Lower bounds from smaller clusters, for charges (+4, −1, −1, −1, −1) of masses (10, 1.5, 1.5, 1.5, 1)

Five point charges move in continuous three-dimensional space, with H = Σ pᵢ²/2mᵢ + Σᵢ<ⱼ qᵢqⱼ/rᵢⱼ and ħ = 1. Particles 1 to 5 have charges +4, −1, −1, −1, −1 and masses 10, 1.5, 1.5, 1.5, 1. E is the bottom of the spectrum, at zero total momentum. No exclusion principle is imposed, as if identical particles were bosons or all had different internal states. Labels such as 12 name groups of particles. Bound E by splitting H.

Bounds are rounded outwards (lower ones down, upper ones up), with each ν in the sums over pairs rounded down. Gaps, and percentages of them, come from the printed numbers.

If H is split into pieces, E is at least the sum of their ground energies. An attraction −g/r with kinetic energy νk²/2, where the momentum k is conjugate to the separation, has the ground energy −g²/(2ν). An isolated pair has ν = 1/mᵢ + 1/mⱼ:
attracting pairs | g | ν | energy alone
12, 13, 14 | 4 | 23/30 | −10.43
15 | 4 | 1.1 | −80/11

Drop the repulsions (23, 24, 25, 34, 35, 45) and divide each particle's kinetic energy equally among its attractions. Rounded down, the pairs get ν₁₂ = ν₁₃ = ν₁₄ = 0.6916; ν₁₅ = 1.025, so E ≥ −½[3 × 16/0.6916 + 16/1.025] ≥ −42.508. Better, particle 1 gives 0.33 to 12, 0.33 to 13 and 0.34 to 14. Then ν₁₂ = ν₁₃ = 0.6996; ν₁₄ = 0.7006; ν₁₅ = 1, and E ≥ −½[2 × 16/0.6996 + 16/0.7006 + 16/1] ≥ −42.289.

At zero total momentum p₁ can be eliminated, and any combination Σcₙpₙ with cⱼ − cᵢ = 1 (and c₁ = 0) is conjugate to the separation of i and j. A semidefinite program picks
k₁₂ = p₂ + 0.063p₃ + 0.063p₄ + 0.072p₅, ν₁₂ = 0.758
k₁₃ = 0.063p₂ + p₃ + 0.063p₄ + 0.072p₅, ν₁₃ = 0.758
k₁₄ = 0.063p₂ + 0.063p₃ + p₄ + 0.072p₅, ν₁₄ = 0.758
k₁₅ = 0.035p₂ + 0.035p₃ + 0.035p₄ + p₅, ν₁₅ = 1.087
To three decimals, Σνk² is 0.765p₂² + 0.765p₃² + 0.765p₄² + 1.099p₅² + 0.2p₂·p₃ + 0.2p₂·p₄ + 0.199p₂·p₅ + 0.2p₃·p₄ + 0.199p₃·p₅ + 0.199p₄·p₅, and twice the kinetic energy is 0.767p₂² + 0.767p₃² + 0.767p₄² + 1.1p₅² + 0.2p₂·p₃ + 0.2p₂·p₄ + 0.2p₂·p₅ + 0.2p₃·p₄ + 0.2p₃·p₅ + 0.2p₄·p₅. Unrounded, the latter minus the former is positive semidefinite. So E ≥ −½[3 × 16/0.758 + 16/1.087] ≥ −39.022.

A triple can also keep part of a repulsion. Each takes a positive part of the kinetic form, which fixes its three ν (rounded here, with their shares of the isolated values; the rest of each is spent in triples that lack that pair). Its energy is at least inf (hφ)/φ for its Hamiltonian h and any φ > 0 (Barta). Here log φ is a polynomial of 255 terms in compactified distances, and Bernstein expansions verify the infimum. With optimized shares:
123 (and likewise 124, 134): potential −1.5/r₁₂ − 1.5/r₁₃ + 1/r₂₃, with ν₁₂ = 0.2817 (37%), ν₁₃ = 0.2817 (37%), ν₂₃ = 0.3994 (30%). Its pair 12 alone would have −3.994, and the triple is above −5.1753.
125 (and likewise 135, 145): potential −1/r₁₂ − (4/3)/r₁₅ + 1/r₂₅, with ν₁₂ = 0.2029 (26%), ν₁₅ = 0.3665 (33%), ν₂₅ = 0.4056 (24%). Its pair 12 alone would have −2.464, and the triple is above −2.8287.
So E ≥ −3 × 5.1753 − 3 × 2.8287 ≥ −24.012.

From above, 300 correlated Gaussians give E ≤ −23.524, in ball arithmetic. Relative to that energy:
pieces | E ≥ | gap | seconds
pairs, equal shares | −42.508 | 81% | –
pairs, tuned shares | −42.289 | 80% | –
pairs, mixed momenta | −39.022 | 66% | 0.02
triples | −24.012 | 2.1% | 46
Thus −24.012 ≤ E ≤ −23.524, from the row for triples. Triples close 97% of the gap that pairs leave.

The rest is uncertified. The triples' own trial energies add up to −23.931, so up to about 17% of their gap comes from bounding them, and the rest from the splitting. With the repulsions dropped, the best triples would give about −38.9. In the Gaussian state the repulsion is 7.50 (23, 24, 34) and 4.68 (25, 35, 45), or 79% of the pairs' gap of 15.498. Each triple's mean in that state exceeds its bound. The last column is the loss, relative to |E|, of the best splitting without that triple and its copies.
triple | mean | excess, over all copies | loss without it
123 (×3) | −5.0913 | 0.2520 | 36%
125 (×3) | −2.7504 | 0.2349 | 26%

The relaxations' optimal ⟨1/r⟩, beside the Gaussian state's:
pairs | coupling | pairs' optimum | triples' optimum | Gaussians
12, 13, 14 | −4 | 5.28 | 4.2 | 4.25
15 | −4 | 3.68 | 2.2 | 2.06
23, 24, 34 | +1 | dropped | 2.3 | 2.50
25, 35, 45 | +1 | dropped | 1.5 | 1.56